Relaxation rate of a birth–death process with saturable gain

A count n = 0, 1, 2, … rises by one at rate b(n) = 16(n + 1)/(n + 6) (saturable gain) and falls by one at rate d(n) = 2n + 2n²/(n² + 25) (decay + sigmoidal predation). Bound the generator's gap Δ, with no cut-off on n.

Bounds are rounded outwards (lower ones down, upper ones up), and the constant B in Hardy's inequality is rounded up. Percentages come from the printed bounds.

For any observable f, the differences f(n+1) − f(n) decay under a tridiagonal matrix whose row n is −d(n), a(n) = b(n) + d(n+1), −b(n+1). Constants drop out, so its lowest level is Δ. A positive trial vector with successive ratios v(n) gives Chen's Barta-type bound Δ ≥ inf κ(n), κ = a(n) − d(n)/v(n−1) − b(n+1)v(n).
With v = 1, κ = (2n⁶ + 30n⁵ + 158n⁴ + 1534n³ + 4154n² + 21950n + 4700)/[(n + 7)(n + 6)(n² + 2n + 26)(n² + 25)], and runs 47/273, 0.770, 1.14, 1.36, 1.49, 1.57, …. Its least value is at n = 0, so Δ ≥ 47/273.

From π(n+1)/π(n) = b(n)/d(n+1), the equilibrium π runs 0.13, 0.16, 0.18, 0.16, 0.13, 0.095, 0.063, 0.038, 0.022, 0.011, 0.0056, 0.0026, …, with median 3. Hardy's inequality gives Δ ≥ 1/(4B), where B is the largest product of a tail's probability and the resistance Σ1/(πb) between it and the median. From the unrounded π, the largest on each side are 0.128 × 5.21 for n ≤ 0 and 0.145 × 3.03 for n ≥ 6. So Δ ≥ 1/(4 × 0.667) ≥ 0.374.

To force κ ≥ x, take p(n) = b(n+1)v(n) from the pivots p(n) = a(n) − x − b(n)d(n)/p(n−1). Long values of b, d and a are shown to five digits, but used unrounded:
n | b | d | a | p at x = 1.2, rounded down | at 1.21, up
0 | 8/3 | 0 | 185/39 | 3.543 | 3.534
1 | 32/7 | 27/13 | 1796/203 | 4.967 | 4.951
2 | 6 | 124/29 | 213/17 | 6.164 | 6.138
3 | 64/9 | 111/17 | 5864/369 | 7.158 | 7.118
4 | 8 | 360/41 | 19 | 7.986 | 7.922
5 | 96/11 | 11 | 21.908 | 8.686 | 8.58
6 | 28/3 | 804/61 | 2737/111 | 9.295 | 9.111
7 | 128/13 | 567/37 | 27.284 | 9.851 | 9.514
8 | 72/7 | 1552/89 | 29.814 | 10.4 | 9.752
9 | 32/3 | 1035/53 | 484/15 | 11.03 | 9.697
10 | 11 | 21.6 | 2530/73 | – | 8.946
11 | 192/17 | 1727/73 | 36.998 | – | 5.922
12 | 104/9 | 4344/169 | 39.298 | – | −12.06
As p(9) ≥ b(10), continue with v = 1. Then κ(10 + j) − 1.2 ≥ (4j⁶ + 300j⁵ + 9076j⁴ + 145928j³ + 1332358j² + 6619210j + 13984000)/[5(j + 17)(j + 16)(j² + 22j + 146)(j² + 20j + 125)] ≥ 0, so Δ ≥ 1.2. The pivot −12.06 shows that a finite block has a level at or below 1.21, so Δ ≤ 1.21.

The same two tests, with x optimized:
pivots kept | tail v | Δ ≥ | Δ ≤ | width over the best upper bound | seconds
3 | 1 | 0.829 | 2.36 | 127% | 0.4
5 | 1 | 1.08 | 1.68 | 50% | 0.4
8 | 1 | 1.187 | 1.32 | 11% | 0.3
11 | 1 | 1.2029 | 1.222 | 1.6% | 0.3
14 | 1 | 1.20437 | 1.2060 | 0.14% | 0.3
16 | 1 | 1.20445 | 1.20470 | 0.021% | 0.3
19 | 1 | 1.20446 | 1.20448 | 0.0017% | 0.3

So 1.20446 ≤ Δ ≤ 1.20448, a width of 0.0017% of the upper bound. Hardy reaches 31% of that bound, and v = 1 reaches 14%. The test function n has ⟨b⟩/Var n ≈ 6.60/5.25, about 1.04 times that bound (uncertified).